Second-order perturbation theory made rigorous: a lower bound on the ²D energy of Cl¹²⁺

In Cl¹²⁺, N = 5 electrons move around a fixed nucleus of charge Z = 17. In atomic units their nonrelativistic Hamiltonian is H = Σ h_i + Σ 1/r_ij, with h = −½∇² − Z/r and the second sum over the 10 pairs. We bound E, the lowest energy with total spin S = 1/2, orbital angular momentum L = 2 and even parity, in the continuum and not just in a basis set. H conserves those and the z components of S and L, so we fix them all. States and levels of H always mean those of this sector. Working is shown rounded, but the final bounds have been verified in interval arithmetic from the exact integrals. Bounds on E are rounded outwards, and the windows between them come from the printed numbers. Some other working uses unrounded values, so its last digits may not match, and a number printed as zero may only be small.

Shells and pairs
The levels of h are −Z²/2n², which is −144.5 for the K shell (1s) and −36.125 for the L shell (2s and 2p). Call everything orthogonal to them external, or X. There h ≥ −Z²/18 = −16.06. The lowest occupation of the shells is K²L³, with a one-electron energy of −(11/8)Z² = −397.375. Its only ²D term comes from the configuration 1s² 2s 2p². Call it Φ. Here are the hydrogenic pair states ψ, with the mean number of pairs that Φ has in each. The last column is the squared norm of the part of ψ/r₁₂ in which both electrons are external.
pair | number | ⟨r₁₂⟩ | ⟨1/r₁₂⟩ | both external
1s² ¹S | 1 | 0.1287 | 10.62 | 55.4
1s2s ¹S | 1/2 | 0.3630 | 3.941 | 10.5
1s2s ³S | 3/2 | 0.3683 | 3.195 | 0.286
1s2p ¹P° | 1 | 0.3005 | 4.418 | 5.46
1s2p ³P° | 3 | 0.3166 | 3.837 | 1.27
2s² ¹S | 0 | 0.4979 | 2.557 | –
2s2p ¹P° | 1/2 | 0.3957 | 3.254 | 3.71
2s2p ³P° | 3/2 | 0.5239 | 2.258 | 0.460
2p² ¹S | 0 | 0.4019 | 3.686 | –
2p² ³P | 0 | 0.4246 | 2.789 | –
2p² ¹D | 1 | 0.4155 | 3.148 | 3.71
The pairs 2s² ¹S and 2p² ¹S have the same symmetry. The element between them is 0.1110 for r₁₂.

The upper bound
Summed over the pairs, the repulsion is 10.62 + (1/2)·3.941 + (3/2)·3.195 + 4.418 + 3·3.837 + (1/2)·3.254 + (3/2)·2.258 + 3.148 = 41.48, so the hydrogenic state has the energy −355.90. With Z − q in place of Z in its orbitals, it has −(11/8)(Z² − q²) + 2.440(Z − q). That is least at q = 0.887, and gives E ≤ −356.97. Hydrogenic orbitals with the separate charges 16.7 for 1s, 15.6 for 2s and 14.7 for 2p, made orthogonal in order of n, give E ≤ −357.78.

Floors under the other states
Bazley's inequality says that 1/r₁₂ ≥ Π(Π r₁₂ Π)⁻¹Π for any projector Π on pair states. For each pair we may choose Π according to where the other electrons are, since that commutes with everything that acts on the pair. Take Π to project on the KK, KL or LL pair states, whichever makes the number of K electrons 2. The resulting Hamiltonian conserves the occupation of the shells. With two K electrons, each pair within the K and L shells keeps a repulsion of 1/⟨r₁₂⟩. The exception is 2s² ¹S with 2p² ¹S, whose 2 × 2 matrix has to be inverted. That gives them 2.140 and 2.652, with −0.5913 between them. All other pairs keep nothing.

In K²L²X, the K and L electrons must have spin 0 or 1. Of such terms, 1s² 2s² with 1s² 2p² ¹S keeps the least repulsion, 7.771 + 2.755 + 3·2.715 + 2.140 = 20.81 in 1s² 2s², likewise 23.23 in 1s² 2p², and −0.59 between them. The lower eigenvalue of that matrix is 20.67. In the same way, each other occupation that occurs in the sector has a floor under its energy.
occupation | one-electron energy ≥ | lowest term | repulsion kept | floor
K²L²X | −377.31 | 1s² 2s² with 1s² 2p² ¹S | 20.67 | −356.63
K²LX² | −357.24 | 1s² 2s ²S | 13.22 | −344.01
KL⁴ | −289.00 | – | 0 | −289.00
KL³X | −268.93 | – | 0 | −268.93
KL²X² | −248.86 | – | 0 | −248.86
L⁵ | −180.62 | – | 0 | −180.62
L⁴X | −160.56 | – | 0 | −160.56
L³X² | −140.49 | – | 0 | −140.49
Of the remaining occupations that symmetry doesn't rule out, K²X³ has the lowest floor, −329.40.
Φ itself keeps a repulsion of 32.56, for an energy of −364.82. So far, then, E ≥ −364.82.

Treating Φ exactly
We needn't give up any repulsion in Φ. Let μ = ⟨Φ|H|Φ⟩ = −355.90, and let R = (H − μ)Φ be the residual. Divide the states orthogonal to Φ into parts, such that H is at least the operator that equals μ + g_c on part c, and let w_c be the squared norm of R in that part. For a state aΦ + Σ χ_c, completing the square in each χ_c gives
⟨H − μ + x⟩ ≥ x|a|² + Σ [2 Re(a⟨χ_c|R⟩) + (x + g_c)|χ_c|²] ≥ [x − Σ w_c/(x + g_c)]|a|².
So E ≥ μ − x whenever every x + g_c is positive and x ≥ Σ w_c/(x + g_c). This is the Feshbach–Schur, or Löwdin, bound. Each gap g_c is a floor less μ.

Since Φ is an eigenstate of Σ h_i, R is just the part of (Σ 1/r_ij)Φ that is orthogonal to Φ. Its weight in KL²X² is (1/2)·10.5 + (3/2)·0.286 + 5.46 + 3·1.27 = 14.9. Its weight in K²L²X can be estimated from the spherical mean Y(r) of the potential that an outer electron feels from the others. The external part of Y times its orbital has a squared norm of ⟨Y²⟩ less the part within K and L, which is 198.7 − 171.0 = 27.6 for 2s and 224.3 − 198.8 = 25.5 for 2p. That adds up to 78.6 over the outer electrons, and with exchange and the other moves it is 64.1. Its whole squared norm is the variance σ² = 171, and the lowest gap is g = −0.73. Temple's inequality needs a gap g well above zero, and is of no use here. Our inequality with a single part needs x(x − 0.73) = 171, or x = 13.4. But not all of R lies at the lowest floor. With one part for each occupation, x = 8.87:
part | weight w | gap g | w/(x + g)
K²L²X | 64.1 | −0.73 | 7.88
K²LX² | 6.26 | 11.88 | 0.30
KL⁴ | 4.78 | 66.90 | 0.06
KL³X | 23.0 | 86.97 | 0.24
KL²X² | 14.9 | 107.0 | 0.13
L⁵ | 0.0842 | 175.3 | 0.00
L⁴X | 2.17 | 195.3 | 0.01
L³X² | 55.4 | 215.4 | 0.25

Step 1
We can divide a part further by the hydrogenic shell n of its external electrons, counting the continuum as n = ∞. Beyond shell n, each has h ≥ −Z²/2(n + 1)². At each step we try separating the next shell wherever we can, as far as n = 4 for one external electron and n = 3 for two.

Fixing the angular momentum l of a lone external electron fixes the parity of the others and limits their L, which can rule out their lowest term. In each part of K²L²X that isn't yet divided by l, we try separating the l with the most weight among those that would raise the floor.

The Hamiltonian H′ behind the floors discards D = H − H′ ≥ 0, whose mean in Φ is Δ = 41.48 − 32.56 = 8.92. With P = |Φ⟩⟨Φ|, our bound amounts to dropping (1 − P)D(1 − P). If we drop (1 − τP)D(1 − τP) instead, R is multiplied by τ, and Φ loses (1 − τ)²Δ. Writing s = Σ w_c/(x + g_c), the condition becomes x ≥ (1 − τ)²Δ + τ²s, which at the best τ is x ≥ sΔ/(s + Δ).

Of the seven divisions that we try, we list the best two.
try | x falls by
separate n = 3 in K²L²X | 1.57
separate l = 1 in K²L²X | 0.27
use the discarded repulsion | 3.35
So we use the discarded repulsion. Then x = 5.52, with s = 14.48.

Step 2
Of the seven divisions that we try, we list the best three.
try | x falls by
separate n = 3 in K²L²X | 0.79
separate l = 1 in K²L²X | 0.15
separate n = 3 in K²LX² | 0.01
So we separate n = 3 in K²L²X. Then x = 4.73, with:
part | weight w | gap g | w/(x + g)
K²L²X with n = 3 for X | 19.9 | −0.73 | 4.97
K²L²X with n ≥ 4 for X | 44.3 | 6.29 | 4.02

Step 3
The floors don't need any repulsion in Φ. So where Π would put a pair's electron back in the L shell to make K²L³, we can instead project on pairs with that electron in shell n = 3. The largest eigenvalue of r₁₂ is under 13.62/Z with a K partner and 16.81/Z with an L partner, so that shell's floor in K²L²X rises by 17(2/13.62 + 2/16.81) = 4.52. But Φ then keeps only its KK repulsion, so Δ grows to 33.71.

Of the eight divisions that we try, we list the best three.
try | x falls by
separate l = 1 in K²L²X with n = 3 for X | 0.11
separate n = 4 in K²L²X | 0.13
separate l = 1 in K²L²X with n ≥ 4 for X | 0.03
let the n = 3 electron of K²L²X feel the repulsion | −0.96
So we separate n = 4 in K²L²X. Then x = 4.60, with:
part | weight w | gap g | w/(x + g)
K²L²X with n = 4 for X | 5.75 | 6.29 | 0.53
K²L²X with n ≥ 5 for X | 38.5 | 9.54 | 2.72

Step 4
Of the eight divisions that we try, we list the best three.
try | x falls by
separate l = 1 in K²L²X with n = 3 for X | 0.12
separate l = 1 in K²L²X with n ≥ 5 for X | 0.02
separate n = 3 in K²LX² | 0.03
let the n = 3 electron of K²L²X feel the repulsion | −0.74
So we separate l = 1 in K²L²X with n = 3 for X, for which the lowest term is 1s² 2s 2p ³P°. Then x = 4.48, with:
part | weight w | gap g | w/(x + g)
K²L²X with l = 1 and n = 3 for X | 14.2 | 0.12 | 3.08
K²L²X with l ≠ 1 and n = 3 for X | 5.72 | −0.73 | 1.53

Step 5
Of the seven divisions that we try, we list the best three.
try | x falls by
separate l = 1 in K²L²X with n = 4 for X | 0.01
separate l = 1 in K²L²X with n ≥ 5 for X | 0.02
separate n = 3 in K²LX² | 0.03
let the n = 3 electron of K²L²X feel the repulsion | −0.79
We keep a try only if it lowers x by at least 1.2%, before rounding. Here none does, so we stop.

The proof
Take x = 4.48. The lowest gap of any state is −0.73, so every x + g_c is positive, and Σ w_c/(x + g_c) = 14.153/4.6032 + 5.7205/3.7452 + 5.7532/10.769 + 38.513/14.021 + 6.2552/16.361 + 4.7808/71.376 + 22.981/91.446 + 14.940/111.51 + 0.084216/179.75 + 2.1739/199.82 + 55.368/219.89 = 8.981. With Δ = 8.919, that makes sΔ/(s + Δ) = 4.475 ≤ x. So E ≥ μ − 4.48, with μ ≥ −355.90.

Result
−360.38 ≤ E ≤ −357.78. The window of 2.60 is 6.3% of the hydrogenic state's repulsion, where Bazley's inequality alone left 7.04.